Weighted clusters for the spin-1 bilinear-biquadratic model on a six-coordinated cubic net, J = (1, 1), b = 0.2

Spins 1 sit on an infinite six-coordinated cubic net. Its 3D cell has six sites (A1 to A6), and A3(−1,−1,0) is A3 shifted by (−1,−1,0) cells. Each cell's 18 bonds form two symmetry classes:
class 1, J₁ = 1: A1–A3(−1,−1,0), A1–A3(0,−1,1), A2–A6, A2–A6(−1,−1,0), A4–A5(−1,0,0), A4–A5(−1,−1,−1) (making chains)
class 2, J₂ = 1: A1–A2, A1–A4, A1–A5(0,−1,0), A1–A6(0,0,1), A2–A3, A2–A4, A2–A5, A3–A4(0,0,−1), A3–A5, A3–A6(−1,0,0), A4–A6(−1,0,1), A5–A6(0,1,1) (making a connected net)
H = Σ J [Sᵢ·Sⱼ + b (Sᵢ·Sⱼ)²] counts each bond once, with b = 0.2 and ħ = 1. Bound the ground-state energy per site, e.

Bounds are rounded outwards (lower ones down, upper ones up). Unless stated otherwise, gaps and percentages come from the printed numbers.

Let c₁, c₂ be the means of ⟨S·S⟩ over each class and q₁, q₂ those of ⟨(S·S)²⟩ over each class. Then e = c₁ + 2c₂ + 0.2 q₁ + 0.4 q₂. One bond has S·S = −2, −1, 1 at total spin 0, 1, 2, with levels −1.2, −0.8, 1.2. Term by term, e ≥ −3 × 1.2 = −3.6000.

Any state bounds e from above. These repeat a unit along the given cell vectors, perhaps with commuting or disjoint gates on top, so that interval arithmetic can evaluate them on the infinite lattice.
optimized unit | repeated by | e ≤
24 unentangled spins | (1,2,2) (1,2,0) (1,0,0) | −0.6922
one 9-site, one 8-site and one 7-site cluster | (1,2,2) (1,2,0) (1,0,0) | −0.8076
one 9-site, one 8-site and one 7-site cluster joined by eight 3-site gates | (1,2,2) (1,2,0) (1,0,0) | −0.8781

For Anderson's cluster bound, spread one cell's total couplings, 6 for c₁, 12 for c₂, 1.2 for q₁ and 2.4 for q₂, over the matching terms in a cluster, to make an operator W. Averaged over its symmetry copies, ⟨W⟩ = 6e in the ground state, so e ≥ λ/6 for its lowest eigenvalue λ. The weights can be tuned, and other terms added with weights that cancel over equivalent places, since neither changes that average. These are six of 45 clusters tried with tuned weights, each the best trade-off of bound and simplicity in its size range, except III, picked as a weaker contrast:
I, a class-2 bond with two of its nine neighbours: A1, A2, A4, A6(−1,−1,0)
II, a class-2 bond with three of its nine neighbours: A1, A2, A4, A5, A6(−1,−1,0)
III, a hexagon: A1, A4, A5(−1,0,0), A2(−1,0,0), A6(−2,−1,0), A3(−1,−1,0)
IV, a class-2 bond with five of its nine neighbours: A1, A2, A4, A6(0,0,1), A5(0,−1,0), A6(−1,−1,0), A3(−1,−1,0)
V, a class-2 bond with six of its nine neighbours: A1, A2, A4, A6(0,0,1), A5(0,−1,0), A5, A6(−1,−1,0), A6
VI, a class-1 bond with eight of its ten neighbours: A1, A3(−1,−1,0), A4, A5(−1,−1,0), A2, A2(−1,−1,0), A5(0,−1,0), A4(−1,−1,−1), A6(0,0,1), A6(−2,−1,0)

The table has certified lower bounds on e, with the number of free weights in brackets. The gap is from a row's best bound to the best trial state's energy, relative to 1.6781, that state's depth below the infinite-temperature energy 0.8.
cluster | sites | bonds by class | equal weights | tuned weights | added pair terms | added four-site terms | gap | seconds
I | 4 | 1+3 | −2.1363 | −1.9184 (4) | none free | none free | 62% | <0.1
II | 5 | 1+4 | −2.0932 | −1.7858 (6) | none free | none free | 54% | 0.1
III | 6 | 3+3 | −2.8936 | none free | none free | none free | 120% | <0.1
IV | 7 | 2+6 | −1.8662 | −1.6340 (12) | −1.5254 (22) | −1.5167 (31) | 38% | 1
V | 8 | 2+7 | −1.9231 | −1.6165 (14) | −1.5836 (30) | −1.5767 (48) | 42% | 5
VI | 10 | 1+12 | −1.9271 | −1.6335 (10) | −1.6334 (14) | not run | 45% | 26
On IV, tuned weights close 23% of the gap from −1.8662, added pair terms 11% and added four-site terms 0.88%. The 5 sites of II beat the 6 of III by 1.1078.

Number the sites of V from 1 to 8. Each row's terms share its weight evenly.
for | terms | equal weight | mean in a ground state of that W | tuned weight
c₁ | 2–7 | 3 | −1.345 | 3
c₁ | 2–8 | 3 | −1.345 | 3
c₂ | 1–2 | 12/7 | −0.180 | 3.77
c₂ | 1–3 | 12/7 | −0.742 | 1.64
c₂ | 1–4 | 12/7 | −0.898 | 0.37
c₂ | 1–5 | 12/7 | −0.898 | 0.37
c₂ | 2–3 | 12/7 | −0.844 | 3.58
c₂ | 2–6 | 12/7 | −1.114 | 2.09
c₂ | 4–5 | 12/7 | −1.000 | 0.18
q₁ | 2–7 | 0.6 | 2.332 | 0.6
q₁ | 2–8 | 0.6 | 2.332 | 0.6
q₂ | 1–2 | 12/35 | 1.355 | 0.5
q₂ | 1–3 | 12/35 | 1.583 | −0.82
q₂ | 1–4 | 12/35 | 1.160 | 0
q₂ | 1–5 | 12/35 | 1.160 | 0
q₂ | 2–3 | 12/35 | 1.773 | 0.45
q₂ | 2–6 | 12/35 | 2.072 | 2.36
q₂ | 4–5 | 12/35 | 1.000 | −0.09
Equal weights let c₂ be −1.114 on 2–6 but −0.180 on the equivalent 1–2. Tuning gives these two terms the weights 2.1 and 3.8, and both means become −0.734 in a mixture of the tuned W's lowest states. For total Sᶻ = 1, 2, 3, 4, 5, W's lowest levels are −9.6991, −9.6991, −9.6991, −9.5956, −9.0455, and no other sector goes below the least of them. With these rounded weights, interval Cholesky factorization proves W ≥ −9.6992, so e ≥ −1.6166. The table's −1.6165 comes from a separate certificate, with the weights tuned to seven decimals.

That optimum still tells apart operators that the lattice makes equivalent. Added terms equalize the sets (a), (b) and (c) in turn, each the best of up to four tried, using five of the 16 further free weights.
set | added terms | mean just before its turn | weight
(a) | S·S on 3–8 | 0.518 | −0.25
(a) | S·S on 6–7 | 0.861 | 0.25
(b) | S·S on 1–6 | 0.406 | 0.044
(b) | S·S on 2–5 | 0.208 | −0.121
(b) | S·S on 3–4 | 0.272 | 0.181
(b) | S·S on 5–7 | −0.235 | −0.104
(c) | S·S on 1–7 | 0.555 | 0.253
(c) | S·S on 4–6 | −0.166 | −0.253
The 18 earlier weights are now 2.945, 3.055, 3.694, 1.551, 0.468, 0.305, 3.481, 2.389, 0.112, 0.547, 0.653, 0.436, −0.72, 0.013, 0.051, 0.86, 1.842, −0.082. With this rounding, W ≥ −9.5736, so e ≥ −1.5956, a gain of 0.021. With unrounded weights, the three steps bring 46%, 8% and 46% of the gain. The table's −1.5836 comes from a separate certificate, with all 30 free weights tuned to seven decimals.

The best lower bound is the table's entry for IV with added four-site terms, whose certificate isn't printed. So −1.5167 ≤ e ≤ −0.8781, which is 0.1859 to 0.8245 below the unentangled state's −0.6922.
uncertified mean | optimum of cluster IV | best trial state | difference × coefficient in e
c₁ | −1.2583 | −0.6891 | 0.5692
c₂ | −0.6409 | −0.5711 | 0.1396
q₁ | 2.1054 | 1.7251 | −0.0761
q₂ | 1.5059 | 1.5204 | 0.0058
The last column adds up to 0.6385, which differs from cluster IV's gap of 0.6386 owing to rounding.

Retuning cluster V, without added terms, at other values of b gives these bounds, beside its uncertified means:
b | e ≥ | c₁ | c₂ | q₁ | q₂
−0.4 | −5.1093 | −1.28 | −0.66 | 2.50 | 1.90
−0.2 | −3.8800 | −1.31 | −0.69 | 2.45 | 1.77
0 | −2.7133 | −1.28 | −0.71 | 2.34 | 1.66
0.4 | −0.6168 | −1.03 | −0.73 | 1.89 | 1.40
0.6 | 0.2611 | −0.80 | −0.70 | 1.56 | 1.28
1 | 1.7624 | −0.45 | −0.61 | 1.18 | 1.13
Used as a trial state at another b, the original ground state has energy e + (q₁ + 2q₂)(b − 0.2), which can't be below that row's bound. Since e ≤ −0.8781, b = 1 gives q₁ + 2q₂ ≥ (1.7624 + 0.8781)/0.8 ≥ 3.300 and b = −0.4 gives q₁ + 2q₂ ≤ (−5.1093 + 0.8781)/(−0.6) ≤ 7.052.